9 particles with the image-screened repulsion 1/r − 1/√(r² + 1) in a periodic 2D cell

9 identical classical particles lie in a periodic cell of area 9, which is a √3 : 2 rectangle. They and their images interact by v(r) = 1/r − 1/√(r² + 1). Enclose e₀, the least value of the energy per particle e.

Bounds, including those on the frustration, are rounded outwards (lower ones down, upper ones up). Gaps come from the printed bounds.

The edges are 2.792, 3.224, and the wave exp(2πik·x) with indices (n₁ n₂) has k² = q/31.177, where q = 4n₁² + 3n₂². Take Ewald's split v = s + w with s = ∫ exp(−τr²) (1 − exp(−τ)) dτ/√(πτ) over τ > π, and let a hat denote the Fourier transform. Then e = b + ½ Σ s(r) + ½ Σ m ŵ(k). The first sum is over a particle's partners and images, averaged over particles, and the second over k ≠ 0, with m = |Σ exp(2πik·x)|²/81. The constant is b = [ŵ(0) − w(0)]/2 = 1.64042. Both sums are nonnegative, so e₀ ≥ 1.6404.

A Bravais lattice fits if its reciprocal basis has integer indices with determinant ±9. The best found are:
basis | q | first three r (partners) | ½ Σ s | ½ Σ m ŵ | e, at most
(1 3) (3 0) | 31, 36 | 0.997 (2), 1.075 (2), 1.174 (2) | 0.02131 | 0.01997 | 1.68170
(0 3) (3 1) | 27, 39 | 0.931 (2), 1.118 (2), 1.241 (2) | 0.0266 | 0.0247 | 1.6918
(0 3) (3 0) | 27, 36 | 0.931 (2), 1.075 (2), 1.422 (4) | 0.0276 | 0.0256 | 1.6937
(2 −1) (1 4) | 19, 52 | 0.781 (2), 1.291 (2), 1.422 (2) | 0.0646 | 0.0583 | 1.7634
None of 304 numerical descents beats the first.

Following Delsarte and Yudin, move a function g(x) = Σ g_k cos(2πk·x)/9 from the first sum to the second. Both stay nonnegative if g lies below s summed over images and g_k ≥ −ŵ(k), and the bound rises by [g₀ − g(0)]/2. Linear programs find g, and Taylor bounds on boxes prove the inequality. Gaps are relative to the 0.0413 between b and the upper bound. Unused waves have g_k = 0, so their ½ Σ m ŵ is dropped, which is listed for the best trial on the same scale. The relaxed (dual) optimum can give an unused wave an impossible m ≤ −0.002, and the first with k² < 5.5 is named.
q up to | waves | lower bound | gap | dropped | violated | seconds
7 | 8 | 1.6494 | 78% | 48% | m(0 2) = −0.42 | 0.1
19 | 20 | 1.6596 | 54% | 48% | m(0 3) = −0.33 | 0.3
31 | 30 | 1.6703 | 28% | 21% | m(3 2) = −0.026 | 0.2
67 | 64 | 1.68038 | 3.2% | under 0.1% | m(4 2) = −0.092 | 0.3
103 | 92 | 1.68078 | 2.2% | under 0.1% | m(0 7) = −0.014 | 0.7
156 | 146 | 1.68079 | 2.2% | under 0.1% | m(6 3) = −0.044 | 0.5
So 1.68079 ≤ e₀ ≤ 1.68170.

Some waves of the best certificate, with m averaged over those related by symmetry (uncertified; 0 means zero within the solvers' tolerance):
indices | number | q | k | ŵ | ŵ + g_k | m, relaxed | m, trial
(0 1) | 2 | 3 | 0.310 | 0.957 | 0.966 | 0 | 0
(1 0) | 2 | 4 | 0.358 | 0.744 | 0.751 | 0 | 0
(1 1) | 4 | 7 | 0.474 | 0.394 | 0.385 | 0 | 0
(0 2) | 2 | 12 | 0.620 | 0.164 | 0.140 | 0 | 0
(1 2) | 4 | 16 | 0.716 | 0.0884 | 0.0657 | 0 | 0
(2 0) | 2 | 16 | 0.716 | 0.0884 | 0.0581 | 0 | 0
(2 1) | 4 | 19 | 0.781 | 0.0571 | 0.0292 | 0 | 0
(0 3) | 2 | 27 | 0.931 | 0.0191 | 0.00059 | 0 | 0
(2 2) | 4 | 28 | 0.948 | 0.0168 | 0 | 0.030 | 0
(1 3) | 4 | 31 | 0.997 | 0.0114 | 0 | 0.44 | 0.50
(3 0) | 2 | 36 | 1.075 | 0.00604 | 0 | 0.91 | 1
(3 1) | 4 | 39 | 1.118 | 0.00416 | 0 | 0.030 | 0
(2 3) | 4 | 43 | 1.174 | 0.00255 | 0 | 0.56 | 0.50
(0 4) | 2 | 48 | 1.241 | 0.00140 | 0 | 0.033 | 0
(3 2) | 4 | 48 | 1.241 | 0.00140 | 0.0027 | 0 | 0
(1 4) | 4 | 52 | 1.291 | 0.000869 | 0.0010 | 0 | 0
Over all waves, and from unrounded values, the trial's ½ Σ (ŵ + g_k) m is under 1% of the gap, and its pairs' s − g is the rest.

The infinite triangular crystal has e = 1.677798. This cell provably frustrates it, by between 0.0029 and 0.0040 per particle.